C–H stretches of methaneselenol with 2 quanta

In methaneselenol (SMILES C[SeH]), take 3 C–H bonds that share their C atom, namely those of the CH₃ group, and no other motion. With Δrᵢ a bond's extension and Morse parameters a = (1.95, 1.95, 1.93) Å⁻¹, let xᵢ = aᵢΔrᵢ ∈ ℝ, pᵢ = −i∂/∂xᵢ and yᵢ = 1 − exp(−xᵢ). Masses, angles and B3LYP/def2-SVP force constants, rounded, give in cm⁻¹

H = 68.9(p₁² + p₂²) + 67.5p₃² − 3.76p₁p₂ − 3.47(p₁p₃ + p₂p₃) + 35800(y₁² + y₂²) + 36600y₃² + 230y₁y₂ + 160(y₁y₃ + y₂y₃).

With eigenvalues E₀ ≤ E₁ ≤ … counted by multiplicity, enclose the cluster E₄ to E₉, in which the bonds share 2 quanta. All claims are about this model, not about experiment.

Bounds, including derived ones and the highest Ritz value, are rounded outwards (lower ones down, upper ones up), and the fraction paid for each cross term is rounded up. Percentages come from the printed numbers.

Uncoupled, the Morse levels are 3141.095(v + ½) − 68.9(v + ½)² for bonds 1, 2 and 3143.565(v + ½) − 67.5(v + ½)² for bond 3. In products of those states the cluster's diagonal energies are 10531.3 for |200⟩, |020⟩; 10669.6 for |110⟩; 10674.6 for |101⟩, |011⟩; 10544.5 for |002⟩. Moving one quantum gives elements such as ⟨200|H|110⟩ = −48.2, ⟨200|H|101⟩ = −46.6, ⟨110|H|101⟩ = −34.1 and ⟨101|H|011⟩ = −35.3; for harmonic bonds 1 and 2 with a single quantum it would be −1.88·22.79 + 115/22.79 = −37.8, where 22.79 is √(35800/68.9). The eigenvalues of this block are the usual local-mode estimate, and are not bounds.

To count levels, pay for each cross term out of its two squares (2|ab| ≤ a² + b²). That leaves (0.946, 0.946, 0.948) of the pᵢ² terms and (0.993, 0.993, 0.994) of the yᵢ² terms, so H is at least a sum of Morse oscillators with levels 3044.397(v + ½) − 65.1794(v + ½)² for bonds 1, 2 and 3051.545(v + ½) − 63.99(v + ½)² for bond 3. It gives E₄ ≥ 10219.3, which is 244 too low. But it has just 10 states with at most 2 quanta, and the lowest of the others, |030⟩, proves E₁₀ ≥ 12872.6.

That is 2151 above the highest Ritz value in those 10 products, 10721.48, so Temple's inequality, with that Ritz vector's variance, gives E₉ ≥ 10716.90. For the other levels it would divide by spacings inside the cluster. Lehmann's method needs only the outer gap: if (H − λ)(H − 12872.6) is negative on a j-dimensional space, then E_(10−j) > λ. The table gives the distance between Lehmann's and Ritz's bounds before rounding, for three levels and for the widest in the cluster, which is also given relative to the cluster's spread of 256.

quanta in the basis | functions | E₀ | E₄ | E₉ | widest | widest/spread | time
≤ 2 | 10 | 0.062 | 8.7 | 4.6 | 8.7 | 3.4% | 50 ms
≤ 4 | 35 | 0.00053 | 1.3 | 0.56 | 1.3 | 0.51% | 70 ms
≤ 6 | 84 | 9.4×10⁻⁶ | 0.015 | 0.0094 | 0.015 | 0.0059% | 100 ms
≤ 8 | 165 | 5.4×10⁻⁷ | 0.00040 | 0.00024 | 0.00041 | 0.00016% | 400 ms

The best enclosures are 4660.86343 ≤ E₀ ≤ 4660.86344 and the following. The last column is the Ritz state's weight on products with all quanta in one bond, uncertified.

level | enclosure | block's eigenvalue | which is | weight
E₄ | [10463.7437, 10463.7442] | 10467.01 | too high | 0.68
E₅ | [10518.9374, 10518.9379] | 10521.39 | too high | 0.94
E₆ | [10526.8375, 10526.8379] | 10529.23 | too high | 0.93
E₇ | [10667.2796, 10667.2800] | 10669.09 | too high | 0.33
E₈ | [10716.2786, 10716.2789] | 10717.94 | too high | 0.07
E₉ | [10719.7978, 10719.7982] | 10721.47 | too high | 0.06

The same calculation encloses the lower clusters. The lowest 3 levels of a cluster span [105.76, 105.77] with 1 quantum and [63.093, 63.095] with 2. So for these C–H bonds the span provably shrinks from 1 to 2 quanta.

Gaps and ratios use the printed bounds unless stated. Intermediate decimals and uncertified values are each rounded from full precision.